Certified bond orders and charges of the dication of [6]radialene in the Hubbard model

The neutral parent is C₁₂H₁₂, with the SMILES C=C1C(=C)C(=C)C(=C)C(=C)C1=C. Its 12 carbons, numbered in that order, have one π orbital each, and the 12 bonds are 1–2–3–4, 5–6, 7–8, 9–10, 11–12, 2–11, 3–5, 5–7, 7–9 and 9–11. The Hamiltonian is H = −Σ tᵢⱼhᵢⱼ + U Σ nᵢ↑nᵢ↓, where hᵢⱼ = Σσ (c†ᵢσ cⱼσ + h.c.) hops along a bond. The hopping tᵢⱼ is 0.9 on 2–3, 2–11, 3–5, 5–7, 7–9 and 9–11, and 1.1 on the other bonds, with U = 4.

Consider the lowest state of this finite lattice model with 10 π electrons and total spin S = Sᶻ = 0, or the equal mixture if there are several. We bound its expectation values of nine local operators X, such as h₁₂, n₁, n₁↑n₁↓ and S₁·S₂. A bond's order is ⟨hᵢⱼ⟩/2.

Bounds are rounded outwards (lower ones down, upper ones up, after a tiny safety margin that can shift even round values). Ratios and percentages come from the printed numbers.

The Hückel levels are ±2.321, ±1.638 (twice), ±0.738 (twice) and ±0.521, so 10 free electrons close a shell below a gap of 0.217. A Lanczos vector of spin 0 over 627,264 determinants shows that the lowest singlet has ⟨H⟩ ≤ −8.8322, against −7.2106 for the best determinant found, a correlation energy of 1.6216. So that singlet's ⟨X⟩ lies between the least and greatest values over all moments that obey its ceiling on ⟨H⟩, make ⟨A†B⟩ a positive semidefinite matrix, and have ⟨A†Z⟩ = 0 for Z = Σnᵢ − 10 and the total Sᶻ and S⁺. They are also invariant under spin rotations and the 12 permutations of the atoms that preserve H. A and B run over 1, cᵢσ, nᵢ, nᵢ↑nᵢ↓, cᵢ↑cᵢ↓ and the spins Sᵢ and the families below, together with adjoints, spin-rotated images and i ↔ j.

level | added | moments | ⟨H⟩ ≥ | room under the ceiling | room/correlation energy | seconds for all X
1 | nᵢ↓cᵢ↑ on the 12 atoms | 92 | −10.2363 | 1.4041 | 87% | 2.6
2 | Sᶻᵢcⱼ↑ + S⁻ᵢcⱼ↓ on the 12 bonds; Sᶻᵢcₖ↑ + S⁻ᵢcₖ↓ on the 18 pairs i, k two bonds apart | 335 | −9.2673 | 0.4351 | 27% | 17
3 | nᵢcⱼ↑ on the 12 bonds; c†ᵢσ cⱼσ′ and cᵢσ cⱼσ′ on the 12 bonds; c†ⱼ↓cᵢ↑cᵢ↓ on the 12 bonds | 746 | −9.0946 | 0.2624 | 16% | 96
4 | stationarity conditions, ⟨[H, A†B]⟩ = 0, true of any eigenstate, for A and B of the form cᵢ↑ or nᵢ↓cᵢ↑ | 746 | −9.0772 | 0.2450 | 15% | 98

Each end of each interval on ⟨X⟩ has its own verified certificate.

X | free electrons | level 1 | level 2 | level 3 | level 4 | symmetry-averaged trial state
h₁₂ | 1.492 | [0.68, 1.64] | [0.87, 1.42] | [0.925, 1.365] | [1.033, 1.274] | 1.204
h₂₃ | 0.797 | [0.16, 1.08] | [0.53, 0.99] | [0.586, 0.951] | [0.647, 0.858] | 0.721
h₁₂ − h₂₃ | 0.695 | [−0.29, 1.40] | [−0.05, 0.82] | [0.024, 0.729] | [0.186, 0.620] | 0.483
n₁ | 0.728 | [0.63, 1.05] | [0.72, 0.96] | [0.750, 0.936] | [0.818, 0.878] | 0.838
n₂ | 0.939 | [0.61, 1.03] | [0.70, 0.95] | [0.731, 0.916] | [0.789, 0.849] | 0.828
n₁↑n₁↓ | 0.132 | [−0.001, 0.138] | [0.005, 0.089] | [0.0105, 0.0764] | [0.0294, 0.0498] | 0.0411
n₂↑n₂↓ | 0.220 | [0.000, 0.187] | [0.028, 0.142] | [0.0405, 0.1308] | [0.0692, 0.0965] | 0.0842
S₁·S₂ | −0.209 | [−0.62, 0.62] | [−0.42, −0.16] | [−0.387, −0.201] | [−0.365, −0.237] | −0.326
S₂·S₃ | −0.060 | [−0.65, 0.62] | [−0.22, 0.02] | [−0.187, −0.008] | [−0.164, −0.015] | −0.084

Level 2 proves that the interaction lowers ⟨n₁↑n₁↓⟩, that atom 1 has a positive π charge and that atom 2 has a positive π charge. Level 3 proves that bond 1–2 has a higher order than 2–3. Level 4 proves that the interaction lowers ⟨S₁·S₂⟩. Subtracting level 4's intervals of h₁₂ and h₂₃ would give [0.175, 0.627], 1.04 times as wide as bounding the difference itself. Stationarity narrows the intervals by 17% for S₂·S₃ up to 70% for n₂↑n₂↓.

A worse trial state raises the ceiling. At level 3 the interval for h₂₃ then grows like this:

ceiling raised by | room | interval | width/√room
0 | 0.2624 | [0.586, 0.951] | 0.71
0.3 | 0.5624 | [0.487, 1.017] | 0.71
0.8 | 1.0624 | [0.365, 1.086] | 0.70
4 | 4.2624 | [−0.234, 1.279] | 0.73

From the first row to the third, the width goes as the room to the power 0.49, near the ½ expected if the least energy at fixed ⟨X⟩ is quadratic in ⟨X⟩.